Delsarte–Yudin bounds for 81 particles on the sphere S⁴ with the long-range repulsion −√r

N = 81 classical particles lie on the unit sphere in ℝ⁵, and r is the chord between two. The energy E sums −√r over all 3240 pairs, and E₀ is its minimum.

Bounds are rounded outwards (lower ones down, upper ones up). Gaps come from the printed bounds, and shares of the gap are rounded so that they add up.

With t = x·y = 1 − r²/2, a pair has f(t) = −(2 − 2t)^(1/4). The zonal polynomials of S⁴ are P₁ = t, P₂ = (5t² − 1)/4, P₃ = (7t³ − 3t)/4, P₄ = (21t⁴ − 14t² + 1)/8, P₅ = (33t⁵ − 30t³ + 5t)/8, P₆ = (429t⁶ − 495t⁴ + 135t² − 5)/64, … By the addition theorem, each structure factor S_k = 1 + (2/81) Σ_pairs P_k(t) is a sum of squares. For h = Σ c_k P_k,
E = 3280.5 c₀ − 40.5 h(1) + Σ_pairs (f − h) + 40.5 Σ_(k≥1) c_k S_k,
so E₀ ≥ 3280.5 c₀ − 40.5 h(1) if h ≤ f and c₁, c₂, … ≥ 0.

Where should h touch f? The uniform moments are ⟨t^j⟩ = 0, 1/5, 0, 3/35, 0, 1/21, 0, 1/33, … If S₁ to S_m vanished, a particle's 80 partners would have Σ t^j = 81⟨t^j⟩ − 1 = −1, 76/5, −1, 208/35, −1, 20/7, −1, 16/11, … up to j = m. Rule m, the Gauss or Radau quadrature for these sums, puts w partners at each root t of a polynomial. As f's derivatives are nonnegative, its Hermite interpolant there is an h ≤ f. Each has c_k ≥ 0, and proves E₀ ≥ 40.5 Σ w f. The last column is the rule's own 1 + Σ w P_(m+1)(t), which no real configuration can make negative. All entries are calculated from the unrounded t and w.
m | polynomial | t (w) | f(t) | lower bound | S_(m+1)
1 | 80t + 1 | −0.013 (80) | −1.193 | −3865.1 | −19
2 | (t + 1)(395t − 71) | −1 (13.04), 0.180 (66.96) | −1.414, −1.132 | −3816.0 | −20
3 | 375t² + 20t − 71 | −0.463 (38.7), 0.409 (41.3) | −1.308, −1.043 | −3793.63 | −7.9
4 | (t + 1)(497t² − 102t − 71) | −1 (3.74), −0.289 (44.62), 0.494 (31.64) | −1.414, −1.267, −1.003 | −3789.17 | −7.8
5 | 427t³ + 70t² − 163t − 10 | −0.677 (16.8), −0.060 (40.82), 0.573 (22.39) | −1.353, −1.207, −0.9612 | −3786.905 | −3.0
6 | (t + 1)(1071t³ − 77t² − 357t + 11) | −1 (1.29), −0.558 (22.27), 0.031 (37.13), 0.599 (19.31) | −1.414, −1.329, −1.180, −0.9461 | −3786.467 | −1.4
7 | 651t⁴ + 420t³ − 294t² − 140t + 11 | −0.852 (4.44), −0.470 (22.87), 0.070 (34.34), 0.607 (18.35) | −1.387, −1.309, −1.168, −0.9416 | −3786.387 | 3.1
At m = 8, the rule has a root outside (−1, 1). Rule 7 has S₉ = 4.4, S₁₀ = −1.6, S₁₁ = −0.98, S₁₂ = 2.0, S₁₃ = 0.98.

For an explicit h of degree 5, round the nodes to −0.7, −0.7, −0.1, −0.1, 0.6, 0.6 (doubled where h is tangent). Calculated unrounded and shown to 7 decimals, f's divided differences are
order 0: −1.3579061, −1.3579061, −1.2178833, −1.2178833, −0.9457416, −0.9457416
order 1: 0.1996921, 0.2333713, 0.2767917, 0.3887738, 0.5910885
order 2: 0.0561321, 0.0723673, 0.1599745, 0.289021
order 3: 0.0270587, 0.0673902, 0.1843521
order 4: 0.0310243, 0.0899707
order 5: 0.0453434
h = −1.3579061 + 0.1996921(t + 0.7) + 0.0561321(t + 0.7)² + 0.0270587(t + 0.7)²(t + 0.1) + 0.0310243(t + 0.7)²(t + 0.1)² + 0.0453434(t + 0.7)²(t + 0.1)²(t − 0.6)
= −1.1892723 + 0.2959737t + 0.1047767t² + 0.0685357t³ + 0.0763676t⁴ + 0.0453434t⁵
= −1.1617712 + 0.3361422 P₁ + 0.1245508 P₂ + 0.0627182 P₃ + 0.0290924 P₄ + 0.0109923 P₅.
Here f − h = (t + 0.7)²(t + 0.1)²(t − 0.6)² f⁽⁶⁾(ξ)/720 ≥ 0, h(1) = −0.598275 and E₀ ≥ −3786.97.

Rule 7 violates S₁₀ ≥ 0. Linear programs go further, with h ≤ f proved in interval arithmetic.
degree | k > 7 held at S_k ≈ 0 | nearest shells t (w) with w ≥ 0.01, uncertified | lower bound | next S_k ≤ −0.002 (k ≤ 24) | seconds
10 | 10 | −0.442 (21.73), 0.076 (33.68), 0.608 (18.25) | −3786.3812 | S₁₁ = −2.3 | 0.06
11 | 10, 11 | −0.27 (14.3), 0.1 (30.08), 0.61 (17.96) | −3786.3700 | S₁₂ = −0.57 | 0.06
12 | 10, 11, 12 | −0.216 (13.96), 0.109 (28.41), 0.61 (17.89) | −3786.3676 | S₁₉ = −0.38 | 0.07
19 | 10, 11, 12, 19 | −0.213 (13.92), 0.11 (28.32), 0.61 (17.88) | −3786.3675 | – | 0.08

The best of 862 numerical descents has, numerically, 7 kinds of site, with t from −1 to 0.733. Its verified energy gives −3786.3675 ≤ E₀ ≤ −3786.2849. Random positions average −3759.63, so the correlation energy (the amount that the upper bound saves) is 26.65. Relative to the correlation energy, the gap is 296% at degree 1, 112% at 2, 28% at 3, 11% at 4, 2.3% at 5, 0.68% at 6, 0.38% at 7, 0.36% at 10, 0.32% at 11, 0.31% at 12 and 0.31% at 19.

Of the remaining gap of 0.0826, Σ (f − h) supplies 50.5% (all shares are uncertified, and from unrounded values). Here the trial's pairs are assigned to the relaxed optimum's nearest shell in t:
r | partners, relaxed | partners, trial | share of gap
0.883 | 17.9 | 18.37 | 41.5%
1.334 | 28.3 | 31.01 | 8.1%
1.557 | 13.9 | 11.26 | 0.1%
1.767 | 17.2 | 17.98 | 0.5%
1.932 | 2.20 | 0.4 | 0.1%
1.990 | 0.53 | 0.99 | 0.2%
The S_k supply 49.5%, with 8.2% from those that the next table leaves out. Forbidding P_k at degree 19 adds the last column to the relative gap. A 0 means zero within the solvers' tolerance.
k | c_k | relaxed S_k | trial S_k | share of gap | loss
1 | 0.338 | 0 | 1.5×10⁻¹⁰ | under 0.1% | 1900%
2 | 0.128 | 0 | 4.3×10⁻⁵ | 0.3% | 247%
4 | 0.0364 | 0 | 0.0045 | 8.0% | 24%
5 | 0.0178 | 0 | 0.0052 | 4.5% | 8.8%
6 | 0.00699 | 0 | 0.022 | 7.7% | 1.6%
7 | 0.00170 | 0 | 0.060 | 5.0% | 0.20%
8 | 0 | 3.8 | 4.8 | 0% | 0
9 | 0 | 2.4 | 0.078 | 0% | 0
10 | 0.000282 | 0 | 1.1 | 15.8% | 0.036%

No slack term can exceed the gap, so a ground state has every r ≥ 0.29 (by interval bounds on the last f − h; the trial's least is 0.730) and S₁ ≤ 0.0826/(40.5c₁) ≤ 0.0061, or |Σx| ≤ 0.71.